Effective mass along ∇x from the ground state's density, in a simple cubic lattice with space group P4₂32

In the infinite continuum, H = −∇² + (∇²√ρ)/√ρ has ground state √ρ, where

ρ = 1 + 0.1 C₁ − 0.35 C₂
C₁ = cos 2x cos y − cos 2x cos z + cyclic
C₂ = sin 2x sin 2y sin z + cyclic

For small k along ∇x the lowest band is φ|k|². Bound φ = m/m*, which is also a mean-field condensate's superfluid fraction at this density. “+ cyclic” adds the two images, under x → y → z → x, of all the terms before it in its sum.

Bounds are rounded outwards (lower ones down, upper ones up). Percentages come from the printed numbers.

For periodic u, the state √ρ exp(iκ(x + u)) has energy κ²J, where J = ⟨ρ|∇(x + u)|²⟩ is a mean over the cell. The best u is exact to order κ², so φ = min J. Subdividing the cell proves 0.21 ≤ ρ ≤ 1.79, so φ ≥ 0.21. By Cauchy–Schwarz, any conserved current also gives a lower bound. A uniform one gives φ ≥ 1/⟨1/ρ⟩ ≥ 0.92, and straight streamlines (Leggett) the mean of each line's harmonic mean, φ ≥ 0.93. At fixed x, ρ averages to 1, so no u(x) improves on φ ≤ 1.

Any u has a residual r = ∇·ρ∇(x + u), and correcting it would lower J by exactly ⟨r (−∇·ρ∇)⁻¹ r⟩. Replacing ρ there by its extremes puts the minimum between J − R/0.21 and J − R/1.79, where R = ⟨r (−∇²)⁻¹ r⟩. These 29 waves are needed, with −∇²f = tf:

wave | t | mean square
f₁ = sin 2x cos y − sin 2x cos z | 5 | 1/2
f₂ = sin x cos 2y − sin x cos 2z | 5 | 1/2
f₃ = cos 2x sin 2y sin z + cos 2x sin y sin 2z | 9 | 1/4
f₄ = cos x sin 2y sin 2z | 9 | 1/8
f₅ = sin x cos y + sin x cos z | 2 | 1/2
f₆ = cos x sin 2y sin z − cos x sin y sin 2z | 6 | 1/4
f₇ = sin 3x cos y + sin 3x cos z | 10 | 1/2
f₈ = sin x cos 3y + sin x cos 3z | 10 | 1/2
f₉ = sin 3y sin z − sin y sin 3z | 10 | 1/2
f₁₀ = cos 3x sin 2y sin z − cos 3x sin y sin 2z | 14 | 1/4
f₁₁ = cos 2x sin 3y sin z − cos 2x sin y sin 3z | 14 | 1/4
f₁₂ = cos x sin 3y sin 2z − cos x sin 2y sin 3z | 14 | 1/4
f₁₃ = sin 4x | 16 | 1/2
f₁₄ = sin 4x cos y cos z | 18 | 1/8
f₁₅ = sin 3x cos 3y + sin 3x cos 3z | 18 | 1/2
f₁₆ = cos x sin 4y sin z − cos x sin y sin 4z | 18 | 1/4
f₁₇ = sin x cos 4y cos z + sin x cos y cos 4z | 18 | 1/4
f₁₈ = sin 4x cos 2y + sin 4x cos 2z | 20 | 1/2
f₁₉ = cos 3x sin 3y sin 2z − cos 3x sin 2y sin 3z | 22 | 1/4
f₂₀ = cos 2x sin 4y sin 2z − cos 2x sin 2y sin 4z | 24 | 1/4
f₂₁ = cos 4x sin 3y sin z − cos 4x sin y sin 3z | 26 | 1/4
f₂₂ = sin 4x cos 3y cos z + sin 4x cos y cos 3z | 26 | 1/4
f₂₃ = cos 3x sin 4y sin z − cos 3x sin y sin 4z | 26 | 1/4
f₂₄ = sin 3x cos 4y cos z + sin 3x cos y cos 4z | 26 | 1/4
f₂₅ = sin x cos 4y cos 3z + sin x cos 3y cos 4z | 26 | 1/4
f₂₆ = sin 4x cos 4y + sin 4x cos 4z | 32 | 1/2
f₂₇ = sin 4x cos 3y cos 3z | 34 | 1/8
f₂₈ = sin 3x cos 4y cos 3z + sin 3x cos 3y cos 4z | 34 | 1/4
f₂₉ = sin 4x cos 4y cos 2z + sin 4x cos 2y cos 4z | 36 | 1/4

∇x·∇C₁ = −2 f₁ + f₂ and ∇x·∇C₂ = 2 f₃ + f₄. So u = 0 has r = −0.2 f₁ + 0.1 f₂ − 0.7 f₃ − 0.35 f₄ and R = 0.2²×(1/2)/5 + 0.1²×(1/2)/5 + 0.7²×(1/4)/9 + 0.35²×(1/8)/9 ≈ 0.02031, giving 0.903 ≤ φ ≤ 0.989, which gains nothing from below. Next vary u in f₃.

−∇·(C₁∇f₃) = −(5/4) f₆ + (7/4) f₉ − (9/4) f₁₀ + (9/2) f₁₁ − (9/4) f₁₂ − (11/4) f₁₆ − (13/4) f₁₉ + (7/2) f₂₀ + (15/4) f₂₁ − (15/4) f₂₃
−∇·(C₂∇f₃) = −(1/8) f₅ + (5/8) f₇ + (5/8) f₈ + 2 f₁₃ + (9/4) f₁₄ − (9/8) f₁₅ + (9/8) f₁₇ − (5/4) f₁₈ − (13/4) f₂₂ − (13/8) f₂₄ − (13/8) f₂₅ − 2 f₂₆ + (17/4) f₂₇ + (17/8) f₂₈ + (9/4) f₂₉

With coefficient c₃, J = 1 + 0.35 c₃ + 2.25 c₃². Near its minimum, u = −0.078 f₃ has J ≈ 0.9864 and
r = −0.2 f₁ + 0.1 f₂ + 0.002 f₃ − 0.35 f₄ + 0.0034125 f₅ − 0.00975 f₆ − 0.0170625 f₇ − 0.0170625 f₈ + 0.01365 f₉ − 0.01755 f₁₀ + 0.0351 f₁₁ − 0.01755 f₁₂ − 0.0546 f₁₃ − 0.061425 f₁₄ + 0.0307125 f₁₅ − 0.02145 f₁₆ − 0.0307125 f₁₇ + 0.034125 f₁₈ − 0.02535 f₁₉ + 0.0273 f₂₀ + 0.02925 f₂₁ + 0.088725 f₂₂ − 0.02925 f₂₃ + 0.0443625 f₂₄ + 0.0443625 f₂₅ + 0.0546 f₂₆ − 0.116025 f₂₇ − 0.0580125 f₂₈ − 0.061425 f₂₉.
Then R ≈ 0.00727 (its largest parts being 55% from f₁, 23% from f₄ and 14% from f₂), so 0.951 ≤ φ ≤ 0.983. The best u has the symmetry of ∇x·∇ρ, and all such waves up to a cutoff give:

symmetrized waves in u | J ≤ | φ ≥ | φ ≤ | width/(1 − φ) | time
13 with t ≤ 9 | 0.9797 | 0.9761 | 0.9793 | 15% | 0.8 ms
29 with t ≤ 14 | 0.9796 | 0.9766 | 0.9792 | 12% | 0.9 ms
70 with t ≤ 26 | 0.97910 | 0.97800 | 0.97897 | 4.6% | 1 ms
160 with t ≤ 45 | 0.978836 | 0.978735 | 0.978824 | 0.42% | 3 ms
357 with t ≤ 77 | 0.978810 | 0.978797 | 0.978808 | 0.052% | 13 ms

So 1.021650 ≤ m*/m ≤ 1.021663. Second order in ρ − 1 gives 1 − 0.02031, which is provably too high, by about 4.2% of 1 − φ.

Changing the modulation gives:

ρ | second order | certified φ
1 + 0.05 C₁ − 0.175 C₂ | 0.9949 | [0.9948, 0.9949]
1 − 0.35 C₂ | 0.9847 | [0.9840, 0.9841]
1 + 0.1 C₁ | 0.9950 | [0.9949, 0.9950]